Diffusion coefficient of a generalized exclusion process with up to 3 particles a site

Each site of an infinite chain holds 0 to 3 particles. Strings of adjacent sites change at these rates:
10 ⇌ 01: 1 both ways
11 ⇌ 02: 2 forward, 1 back
12 ⇌ 03: 1/4 forward, 1 back
20 ⇌ 11: 1 forward, 2 back
21 ⇌ 12: 4 both ways
22 ⇌ 13: 1/8 forward, 1 back
30 ⇌ 21: 1 forward, 1/4 back
31 ⇌ 22: 1 forward, 1/8 back
32 ⇌ 23: 1 both ways
In equilibrium the sites are independent, and 0, 1, 2, 3 have probabilities 2/9, 2/9, 4/9, 1/9. Particles are conserved, so there is no gap: if nothing else is conserved, hydrodynamics predicts that a wave of small wave number k relaxes at the rate Dk². Bound the Green–Kubo coefficient D.

Bounds are rounded outwards (lower ones down, upper ones up). Percentages come from the printed bounds, and the one after “at least” is rounded down.

The density is 13/9, and the particle number's variance per site is χ = 74/81. By the Varadhan–Spohn formula, Dχ is the infimum of ΣPc(d + δG)². The sum is over the forward moves, of probability P, rate c and particle displacement d, and δG is the change in any weighted count G of local patterns. G = 0 gives Dχ ≤ (4/81) + (4/81)(2) + (8/81)(1/4) + (8/81) + (8/81)(4) + (16/81)(1/8) + (2/81) + (2/81) + (4/81) = 64/81, so D ≤ 32/37.

Upper bounds. Let N count a pattern, with * for any site. Scaling one count optimally removes b²/A, where b = ΣPc·d·δG and A = ΣPc·δG². For G = N(12) − N(21), the flux Pc splits by (d, δG) as (1, −1): 788/6561, (1, 0): 2356/6561, (1, 1): 1672/6561, (1, 2): 368/6561. The distinct gains from a pattern of up to 2 sites that contains no 0, alone or less its mirror image:
G | b | A | D ≤
N(12) | 10/81 | 866/2187 | 0.8228
N(13) | −26/729 | 10/81 | 0.8536
N(23) | 38/729 | 718/6561 | 0.8377
N(12) − N(21) | 20/81 | 3932/6561 | 0.7536
N(13) − N(31) | −52/729 | 164/729 | 0.8402
N(23) − N(32) | 76/729 | 1556/6561 | 0.8148
Together, N(12) − N(21), N(23) − N(32) and N(13) − N(31) have A = [[3932,1268,−1308], [1268,1556,−1164], [−1308,−1164,1476]]/6561 and b = (20/81, 76/729, −52/729). The weights −A⁻¹b = (−0.405, −0.343, −0.313) remove b·A⁻¹b, and give D ≤ 0.7406.

Lower bounds. Take other reversible rates a, of either sign, on the same moves, such that forward minus backward rates in a window equal h(window less its last site) − h(window less its first). Then ΣPa·δG = 0 for every G, and Cauchy–Schwarz gives Dχ ≥ (ΣPad)²/Σ(Pa²/c).
With each rule padded to 2 sites, take a = 12 for 11→02, 2 for 12→03, 6 for 20→11, 8 for 21→12, 1 for 22→13, 8 for 30→21, 8 for 31→22, 2 for 32→23, and otherwise 0. Then h = 6[2] + 8[3], where brackets test a pattern. So Dχ ≥ (232/81)²/(1232/81), and D ≥ 0.5903.

Optimizing over all patterns, or all such rates, within a window:
sites | independent choices of a | D ≥ | D ≤ | seconds
2 | 3 | 0.5922 | 0.7406 | 0.01
3 | 3 | 0.5922 | 0.7259 | 0.08
4 | 24 | 0.6995 | 0.7231 | 1
5 | 78 | 0.7036 | – | 1

So 0.7036 ≤ D ≤ 0.7231, a width of 2.7% of the upper bound. The uncorrelated estimate G = 0 is too high by at least 19%. With the same rates at other densities (a on 4 sites, G on 3):
density | bound from G = 0 | D ≥ | D ≤
237/1657 | 0.7896 | 0.7571 | 0.7582
9/17 | 0.7559 | 0.6524 | 0.6584
159/71 | 0.9245 | 0.7430 | 0.7774
2853/1073 | 0.9348 | 0.8841 | 0.8890